Consistent marginals for a spin-½ chain of period two with XZX, ZX, ZZ and Z terms

Each cell n ∈ ℤ has two spins ½, with Pauli matrices (Xₙ, Yₙ, Zₙ) and (X′ₙ, Y′ₙ, Z′ₙ), and

H = Σₙ [−XₙZ′ₙXₙ₊₁ + 0.5 ZₙX′ₙ + 1.5 ZₙZ′ₙ − Zₙ].

Bound the ground-state energy per cell, e, by requiring a cluster's density matrix to look translation invariant.

Gaps and percentages come from the printed, rounded numbers, unless stated otherwise.

On the consecutive sites 1, 1′, 2, 2′ (written 1…2′), sharing each term equally among its copies gives

K = −X₁Z′₁X₂ + (1/4) (Z₁X′₁ + Z₂X′₂) + (3/4) (Z₁Z′₁ + Z₂Z′₂) − (1/2) (Z₁ + Z₂),

whose translates add up to H. The lowest of the 16 levels of K is −2.7760. So e ≥ −2.7760 (bounds are verified and rounded outwards). Averaged over translations, the true state has the same reduced density matrix (marginal) on sites 1, 1′ and on 2, 2′, and minimizing ⟨K⟩ under that condition raises the bound to −2.7638. To see what matters, each row below requires one more operator to have the same mean on all its copies in the cluster. Each was picked for its gain and simplicity, from up to 13 tried at that step.

operator | copies' means in the previous optimal density matrix | e ≥ | part of the full gain so far
ZₙX′ₙ | −0.354, −0.293 | −2.7752 | 7%
X′ₙ | −0.282, −0.346 | −2.7638 | 100%

The multipliers of these conditions add terms that cancel between translates. Rounded, they give the certificate

K′ = −X₁Z′₁X₂ − 0.1 Z₁X′₁ + 0.6 Z₂X′₂ + 0.75 Z₁Z′₁ + 0.75 Z₂Z′₂ − 0.5 Z₁ − 0.5 Z₂ + 0.35 X′₁ − 0.35 X′₂.

The lowest of the 16 levels of K′ is −2.7640. So e ≥ −2.7640. The last row's −2.7638 uses the multipliers before rounding, in a separate certificate.

On sites 1…3, equal shares give −2.7364, and equal marginals on 1, 1′, 2 and on 2, 2′, 3 give −2.6998.

operator | copies' means in the previous optimal density matrix | e ≥ | part of the full gain so far | lost if only this row is dropped (from unrounded values)
Zₙ | 0.966, 0.896, 0.918 | −2.7183 | 49% | 63%
XₙZ′ₙXₙ₊₁ | 0.250, 0.322 | −2.7147 | 59% | 3%
Z′ₙ | −0.912, −0.942 | −2.7134 | 63% | 17%
X′ₙZₙ₊₁ | −0.28, −0.37 | −2.7019 | 94% | 29%
YₙZ′ₙYₙ₊₁ | −0.210, −0.200 | −2.70071 | 98% | 4%
ZₙX′ₙ | −0.324, −0.307 | −2.7002 | 99% | 2%

Rounded, the multipliers of these conditions give

K″ = −0.82 X₁Z′₁X₂ − 0.18 X₂Z′₂X₃ + 0.18 Z₁X′₁ + 0.32 Z₂X′₂ + 0.75 Z₁Z′₁ + 0.75 Z₂Z′₂ + 0.44 Z₁ − 1.3 Z₂ − 0.14 Z₃ + 0.46 Z′₁ − 0.46 Z′₂ + 0.22 X′₁Z₂ − 0.22 X′₂Z₃ − 0.24 Y₁Z′₁Y₂ + 0.24 Y₂Z′₂Y₃.

The lowest of the 32 levels of K″ is −2.700202. So e ≥ −2.70021. The last row's −2.7002 uses the multipliers before rounding, and the full −2.6998 uses all the conditions, in separate certificates.

Matrix-product states of bond dimension χ give e ≤ −2.6831 (χ = 2) and −2.6833 (χ = 4 to 32). The best product state found has −2.5811, so the correlation energy is about 0.1022. The table's three lower bounds impose no condition, equal means for the terms of H, and equal marginals. The gap from the third to −2.6833 is given relative to the correlation energy.

best cluster tried of each length | states | no condition | terms of H | marginals | gap | time
1, 1′, 2 | 8 | −2.796 | −2.796 | −2.796 | 110% | 0.3 s
1…2′ | 16 | −2.7760 | −2.769 | −2.7638 | 79% | 0.02 s
1…3 | 32 | −2.7364 | −2.704 | −2.6998 | 16% | 0.03 s
1…3′ | 64 | −2.733 | −2.7001 | −2.699 | 15% | 0.07 s
1…4 | 128 | −2.718 | −2.6885 | −2.6870 | 3.6% | 0.5 s
1…4′ | 256 | −2.717 | −2.6880 | −2.6867 | 3.3% | 5 s

Hence −2.6867 ≤ e ≤ −2.6833. The lower bound comes from the marginals on sites 1…4′, by a separate certificate that is not printed. On sites 1…4′, operators outside H close 28% of the gap left at −2.6880.

uncertified mean | optimum on 4 spins | on 8 | trial state
XₙZ′ₙXₙ₊₁ | 0.354 | 0.219 | 0.206
ZₙX′ₙ | −0.280 | −0.315 | −0.320
ZₙZ′ₙ | −0.892 | −0.904 | −0.907
Zₙ | 0.932 | 0.953 | 0.957
X′ₙ | −0.272 | −0.310 | −0.315

The optimum has entropy under 0.01 bits on sites 1…2′ but 0.22 on 1, 1′, a drop that no translation-invariant state can have. On 1…4′ the drop is 0.17 bits.

With coefficient g on O = Zₙ, equal marginals within sites 1…4 and freshly optimized trial states with χ ≤ 16 give:

g | e ≥ | e ≤ | product state | gap | ⟨O⟩ at the optimum | in the trial state
−0.25 | −1.9904 | −1.9814 | −1.8325 | 6.0% | 0.891 | 0.902
−0.5 | −2.2173 | −2.2107 | −2.0811 | 5.1% | 0.921 | 0.929
−1 | −2.6870 | −2.6833 | −2.5811 | 3.6% | 0.953 | 0.957
−1.5 | −3.1679 | −3.1656 | −3.0811 | 2.7% | 0.969 | 0.971
−2 | −3.6548 | −3.6532 | −3.5811 | 2.2% | 0.978 | 0.979